Moment hierarchy for the transverse-field Ising ferromagnet on the pendant-spin NiAs net, J = (−1, −1, −1), h = 2.5

Spins 1/2 with Pauli matrices X, Y, Z sit on the infinite NiAs net with one extra site hanging from every site. Its 3D cell has eight sites (A1, A2, B1, B2, C1, C2, D1, D2), and B1(−1,0,0) is B1 shifted by (−1,0,0) cells. Each cell's 16 bonds form three symmetry classes:
class 1, J₁ = −1: A1–B1, A1–B1(−1,0,0), A1–B1(0,1,0), A1–B2, A1–B2(1,0,0), A1–B2(0,−1,0), A2–B1, A2–B1(−1,0,0), A2–B1(0,1,0), A2–B2(0,0,1), A2–B2(1,0,1), A2–B2(0,−1,1) (making a connected net)
class 2, J₂ = −1: A1–C2, A2–C1 (to the pendant sites, making dimers)
class 3, J₃ = −1: B1–D2, B2–D1 (to the pendant sites, making dimers)
H = Σ J ZᵢZⱼ − h Σ Xᵢ counts each bond once, with h = 2.5. Bound the ground-state energy per site, e.

Bounds and proved ranges are rounded outwards (lower ends down, upper ends up). Gaps and percentages come from the printed numbers.

Let z₁, z₂, z₃ be the means of ⟨ZZ⟩ over each class and x(A), x(B), x(C), x(D) those of ⟨X⟩ over each letter's sites. Then e = −1.5 z₁ − 0.25 z₂ − 0.25 z₃ − 0.625 x(A) − 0.625 x(B) − 0.625 x(C) − 0.625 x(D). Squares give a first bound. Products are symmetrized, so that anticommuting strings cancel, and a string outside H is bounded by ±1.
Call A1 site 0 and B1, B2, B1(−1,0,0), B1(0,1,0), B2(1,0,0), B2(0,−1,0), C2 sites 1 to 7, with T₁ = Z₀Z₁+Z₀Z₂+Z₀Z₃+Z₀Z₄+Z₀Z₅+Z₀Z₆, T₂ = Z₀Z₇ and T₃ = X₀. For V = −1.6 + 0.2 T₁ + T₃,
  0 ≤ V² = 2.56 − 0.64 T₁ − 3.2 T₃ + 0.04 T₁² + 0.4 T₁T₃ + T₃².
On average T₁ = 6z₁, T₃ = x(A), T₁² ≤ 36, T₁T₃ = 0 and T₃² = 1, so −3.84 z₁ − 3.2 x(A) ≥ −5.
Call B1 site 0 and A1, A2, A1(1,0,0), A1(0,−1,0), A2(1,0,0), A2(0,−1,0), D2 sites 1 to 7, with T₁ = Z₀Z₁+Z₀Z₂+Z₀Z₃+Z₀Z₄+Z₀Z₅+Z₀Z₆, T₂ = Z₀Z₇ and T₃ = X₀. For V = −1.6 + 0.2 T₁ + T₃,
  0 ≤ V² = 2.56 − 0.64 T₁ − 3.2 T₃ + 0.04 T₁² + 0.4 T₁T₃ + T₃².
On average T₁ = 6z₁, T₃ = x(B), T₁² ≤ 36, T₁T₃ = 0 and T₃² = 1, so −3.84 z₁ − 3.2 x(B) ≥ −5.
Call C1 site 0 and A2 site 1, with T₁ = Z₀Z₁ and T₂ = X₀. For V = −1.1 + 0.4 T₁ + T₂,
  0 ≤ V² = 1.21 − 0.88 T₁ − 2.2 T₂ + 0.16 T₁² + 0.8 T₁T₂ + T₂².
On average T₁ = z₂, T₂ = x(C), T₁² = 1, T₁T₂ = 0 and T₂² = 1, so −0.88 z₂ − 2.2 x(C) ≥ −2.37.
Call D1 site 0 and B2 site 1, with T₁ = Z₀Z₁ and T₂ = X₀. For V = −1.1 + 0.4 T₁ + T₂,
  0 ≤ V² = 1.21 − 0.88 T₁ − 2.2 T₂ + 0.16 T₁² + 0.8 T₁T₂ + T₂².
On average T₁ = z₃, T₂ = x(D), T₁² = 1, T₁T₂ = 0 and T₂² = 1, so −0.88 z₃ − 2.2 x(D) ≥ −2.37.
Multiplying by 0.1953, 0.1953, 25/88 and 25/88 and adding gives e ≥ −3.2996 + R, with the remainder R = −0.0001 z₁ − 0.00004 x(A) − 0.00004 x(B) (rounded away from zero). Since z₁ ≤ 1, x(A) ≤ 1 and x(B) ≤ 1, R ≥ −0.00018. So e ≥ −3.2998.

Any state bounds e from above. These repeat a unit along the given cell vectors, perhaps with commuting or disjoint gates on top, so that interval arithmetic can evaluate them on the infinite lattice.
optimized unit | repeated by | e ≤
eight unentangled spins | (1,0,0) (0,1,0) (0,0,1) | −3.0914
eight spins with 16 commuting gates exp(−iθSᶻSᶻ), one a bond, in local axes | (1,0,0) (0,1,0) (0,0,1) | −3.0973
one 16-site cluster | (1,2,0) (1,1,−1) (1,0,0) | −3.0963
one 16-site cluster joined by two 4-site gates | (1,2,0) (1,0,0) (0,0,1) | −3.0969

The matrix ⟨P†Q⟩ over any list of operators is positive semidefinite in every state. A ground state averaged over symmetries keeps its energy, so entries can be equated under translations and 24 point operations, and many vanish or coincide by spin symmetries and time reversal. Optimizing over the remaining entries, or moments, is a semidefinite program, whose dual certificate is verified in interval arithmetic. Lists are centred on A1, B1, C1 and D1, with 1 included, and reach is the sum of an operator's sites' distances from the centre, in bonds. For example, with A1, B1, C2, B2 as sites 0 to 3, the matrix's real part includes
P \ Q | Z₀ | Z₁ | Z₂ | Z₃ | iY₀
Z₀ | 1 | z₁ | z₂ | z₁ | x(A)
Z₁ | z₁ | 1 | ⟨Z₁Z₂⟩ | ⟨Z₁Z₃⟩ | 0
Z₂ | z₂ | ⟨Z₁Z₂⟩ | 1 | ⟨Z₁Z₂⟩ | 0
Z₃ | z₁ | ⟨Z₁Z₃⟩ | ⟨Z₁Z₂⟩ | 1 | 0
iY₀ | x(A) | 0 | 0 | 0 | 1

rung | operators added (how many at each centre) | moments | e ≥ | relative gap to −3.0973 | seconds
1 | X, Y, Z to reach 1 (24+24+6+6); H's own bond strings to reach 1 (7+7+1+1) | 47 | −3.1436 | 1.5% | <0.1
2 | X, Y, Z to reach 2 (102+96+24+24); H's own bond strings to reach 5 (153+139+43+43) | 747 | −3.1196 | 0.72% | 2
3 | other Pauli strings on bonds to reach 1 (56+56+8+8) | 1233 | −3.1032 | 0.19% | 3
4 | X, Y, Z to reach 3 (288+276+102+96); other Pauli strings on bonds to reach 3 (344+344+56+56) | 4362 | −3.0989 | 0.052% | 57

Starting from rung 3's −3.1032, each group of operators is either dropped or extended by one shell, and the extensions' gains were used to choose rung 4:
operators | e ≥ if dropped | next reach (how many) | moments | e ≥ if extended
X, Y, Z | −3.1139 | 3 (288+276+102+96) | 2106 | −3.1011
H's own bond strings | −3.1036 | 7 (357+355+153+139) | 2316 | −3.1032
other Pauli strings on bonds | −3.1196 | 3 (344+344+56+56) | 3189 | −3.0993
Dropping other Pauli strings on bonds costs most, 0.0164 or 278% of that rung's gap. Of the extensions that were run, that of other Pauli strings on bonds gains most, 0.0039 or 66% of that rung's gap.

Rung 4 raises the −3.2998 worked out above to −3.0989, with a separate certificate that isn't printed. So −3.0989 ≤ e ≤ −3.0973. Quantum Monte Carlo on 1152 sites at temperature 1/10 gives an uncertified −3.0984 ± 0.0007. Minimizing and maximizing a mean under rung 3 and e ≤ −3.0973 bounds it too.
symmetry-averaged mean | rung 4, uncertified | best trial state | proved range
z₁ | 0.833 | 0.836 | 0.772 to 0.876
z₂ | 0.330 | 0.329 | 0.210 to 0.444
z₃ | 0.330 | 0.329 | not run
x(A) | 0.409 | 0.404 | not run
x(B) | 0.409 | 0.405 | not run
x(C) | 0.939 | 0.939 | not run
x(D) | 0.939 | 0.939 | 0.885 to 0.977
ZZ on A1–A2 (2 steps) | 0.830 | not run | 0.745 to 0.891
ZZ on A1–A1(1,0,0) (2 steps) | 0.830 | not run | 0.749 to 0.889
ZZ on A1–C1 (3 steps) | 0.310 | not run | 0.182 to 0.429
ZZ on A1–B1(1,1,0) (3 steps) | 0.829 | not run | not run
ZZ on A1–D1(1,1,0) (4 steps) | 0.310 | not run | not run

At other values of h, rung 3 and a state with commuting gates, its repeating unit and angles chosen afresh for each row, give these bounds, beside some of the rung's uncertified means:
h | e ≥ | e ≤ | relative gap | x(A) | x(B) | x(C) | x(D) | ZZ on A1–A2
1 | −2.2451 | −2.2448 | 0.013% | 0.15 | 0.15 | 0.71 | 0.71 | 0.98
1.5 | −2.4897 | −2.4886 | 0.044% | 0.24 | 0.24 | 0.84 | 0.84 | 0.94
2 | −2.7793 | −2.7763 | 0.11% | 0.33 | 0.33 | 0.90 | 0.90 | 0.89
3 | −3.4567 | −3.4470 | 0.28% | 0.51 | 0.51 | 0.96 | 0.96 | 0.74
3.5 | −3.8376 | −3.8233 | 0.37% | 0.61 | 0.60 | 0.97 | 0.97 | 0.64
4.5 | −4.6774 | −4.6530 | 0.52% | 0.79 | 0.79 | 0.99 | 0.99 | 0.37